Three quarks of masses 1, 3/2 and 5 with a Coulomb strength of 0.4

In the 3D continuum (ħ = 1), with no exchange symmetry imposed, H = p₁²/2 + p₂²/3 + p₃²/10 + Σ (rᵢⱼ − 0.4/rᵢⱼ). Bound the lowest energy E at zero total momentum.

Final and intermediate bounds are rounded outwards (lower ones down, upper ones up), with their coefficients rounded in the safe direction. Gaps come from the printed numbers.

1. Sharing the kinetic energy. Each of these momenta is conjugate to its pair's separation, and is squared using p₁ + p₂ + p₃ = 0:
k₁₂ = 0.58p₁ − 0.42p₂, k₁₂² = 0.58p₁² + 0.42p₂² − 0.2436p₃²
k₁₃ = 3p₁/4 − p₃/4, k₁₃² = 3p₁²/4 − 3p₂²/16 + p₃²/4
k₂₃ = 0.6p₂ − 0.4p₃, k₂₃² = −0.24p₁² + 0.6p₂² + 0.4p₃²
The kinetic energy is at least 0.504k₁₂² + 0.379k₁₃² + 0.32k₂₃², term by term:
p₁²: 0.58·0.504 + (3/4)·0.379 − 0.24·0.32 ≤ 1/2
p₂²: 0.42·0.504 − (3/16)·0.379 + 0.6·0.32 ≤ 1/3
p₃²: −0.2436·0.504 + (1/4)·0.379 + 0.4·0.32 ≤ 0.1

2. The pairs. H is at least the sum of three pair Hamiltonians, each its ak² plus its potential. If φu > 0 and Q = r(h − ε)(φu)/φ ≥ 0, then h ≥ ε, by Barta's inequality. The polynomial u is the series solution of Q = 0, cut off and rounded down.
As 0.504 ≥ 1/1.99, pair 12 is at least h/1.99, with h = −∇² − 0.796/r + 1.99r.
ε = 2.72, φ = exp(−2.6r): Q = −ru″ − (2 − 5.2r)u′ + (4.404 − 9.48r + 1.99r²)u.
Then u = 1 + 2.20r + 1.94r² + 0.821r³ gives Q ≥ 0.004 + 0.0088r + 0.00176r² + 2.410r³ − 3.923r⁴ + 1.633r⁵ ≥ 0, as 3.923² ≤ 4·2.410·1.633.
As 0.379 ≥ 1/2.64, pair 13 is at least h/2.64, with h = −∇² − 1.056/r + 2.64r.
ε = 3.04, φ = exp(−2.9r): Q = −ru″ − (2 − 5.8r)u′ + (4.744 − 11.45r + 2.64r²)u.
Then u = 1 + 2.37r + 2.25r² + 1.02r³ gives Q ≥ 0.004 + 0.03928r + 0.0375r² + 3.081r³ − 5.739r⁴ + 2.692r⁵ ≥ 0, as 5.739² ≤ 4·3.081·2.692.
As 0.32 ≥ 1/3.13, pair 23 is at least h/3.13, with h = −∇² − 1.252/r + 3.13r.
ε = 3.23, φ = exp(−3.1r): Q = −ru″ − (2 − 6.2r)u′ + (4.948 − 12.84r + 3.13r²)u.
Then u = 1 + 2.474r + 2.456r² + 1.164r³ gives Q ≥ 0.004152r + 0.002528r² + 3.6184r³ − 7.2585r⁴ + 3.6433r⁵ ≥ 0, as 7.2585² ≤ 4·3.6184·3.6433.
So E ≥ 2.72/1.99 + 3.04/2.64 + 3.23/3.13 ≥ 3.550.

3. A Gaussian. Take ψ = exp(−(2r₁₂² + 4r₁₃² + 5r₂₃²)/2), and read its coefficients as conductances, with Laplacian
L = [6, −2, −4; −2, 7, −5; −4, −5, 9].
With node 3 grounded, its inverse is [7, 2; 2, 6]/38.
The resistances Rᵢⱼ are 9 (12), 7 (13) and 6 (23), over 38. Each component of rᵢⱼ has the variance Rᵢⱼ/2, so ⟨r⟩ = 2√(R/π) and ⟨1/r⟩ = 2/√(πR), while ⟨pᵢ²⟩ = 3Lᵢᵢ/2. The kinetic energy is (3/4)(6 + 7/(3/2) + 9/5) = 9.35, Σ⟨1/r⟩ = 2√(38/π)·(1/√9 + 1/√7 + 1/√6) ≥ 7.7873, and Σ⟨r⟩ = 2(√9 + √7 + √6)/√(38π) ≤ 1.4819.

4. The upper bound. Stretching that state by t gives ⟨H⟩ ≤ 9.35/t² + 1.4819t − 3.1149/t. At t = 2.03, E ≤ 3.743.

Result: 3.550 ≤ E ≤ 3.743. The gap is 8.5% of the trial state's kinetic energy, 9.35/2.03² ≈ 2.27. Exact pair levels, which guided each ε, would give 3.652, and a basis of Gaussians gives 3.684 (both uncertified).

Second case. With no exchange symmetry imposed, H = p₁²/2 + p₂²/3 + p₃²/10 + Σ (rᵢⱼ − 0.6/rᵢⱼ).

1. Sharing the kinetic energy.
k₁₂ = 0.6p₁ − 0.4p₂, k₁₂² = 0.6p₁² + 0.4p₂² − 0.24p₃²
k₁₃ = 0.7p₁ − 0.3p₃, k₁₃² = 0.7p₁² − 0.21p₂² + 0.3p₃²
k₂₃ = 2p₂/3 − p₃/3, k₂₃² = −2p₁²/9 + 2p₂²/3 + p₃²/3
The kinetic energy is at least 0.504k₁₂² + 0.383k₁₃² + 0.318k₂₃², term by term:
p₁²: 0.6·0.504 + 0.7·0.383 − (2/9)·0.318 ≤ 1/2
p₂²: 0.4·0.504 − 0.21·0.383 + (2/3)·0.318 ≤ 1/3
p₃²: −0.24·0.504 + 0.3·0.383 + (1/3)·0.318 ≤ 0.1

2. The pairs.
As 0.504 ≥ 1/1.99, pair 12 is at least h/1.99, with h = −∇² − 1.194/r + 1.99r.
ε = 2.23, φ = exp(−2.7r): Q = −ru″ − (2 − 5.4r)u′ + (4.206 − 9.52r + 1.99r²)u.
Then u = 1 + 2.103r + 1.780r² + 0.7233r³ gives Q ≥ 0.001418r + 0.00052r² + 1.9990r³ − 3.3437r⁴ + 1.4393r⁵ ≥ 0, as 3.3437² ≤ 4·1.9990·1.4393.
As 0.383 ≥ 1/2.62, pair 13 is at least h/2.62, with h = −∇² − 1.572/r + 2.62r.
ε = 2.30, φ = exp(−3r): Q = −ru″ − (2 − 6r)u′ + (4.428 − 11.3r + 2.62r²)u.
Then u = 1 + 2.214r + 1.964r² + 0.8221r³ gives Q ≥ 0.003592r + 0.001192r² + 2.0455r³ − 4.1441r⁴ + 2.1539r⁵ ≥ 0, as 4.1441² ≤ 4·2.0455·2.1539.
As 0.318 ≥ 1/3.15, pair 23 is at least h/3.15, with h = −∇² − 1.89/r + 3.15r.
ε = 2.24, φ = exp(−3.3r): Q = −ru″ − (2 − 6.6r)u′ + (4.71 − 13.13r + 3.15r²)u.
Then u = 1 + 2.35r + 2.24r² + 1.03r³ gives Q ≥ 0.01 + 0.0085r + 0.0529r² + 3.236r³ − 6.468r⁴ + 3.244r⁵ ≥ 0, as 6.468² ≤ 4·3.236·3.244.
So E ≥ 2.23/1.99 + 2.30/2.62 + 2.24/3.15 ≥ 2.709.

3. A Gaussian. As in the last case.

4. The upper bound. Stretching that state by t gives ⟨H⟩ ≤ 9.35/t² + 1.4819t − 4.6723/t. At t = 1.9, E ≤ 2.947.

Result: 2.709 ≤ E ≤ 2.947. The gap is 9.2% of the trial state's kinetic energy, 9.35/1.9² ≈ 2.59. Exact pair levels would give 2.795, and a basis of Gaussians gives 2.845 (both uncertified).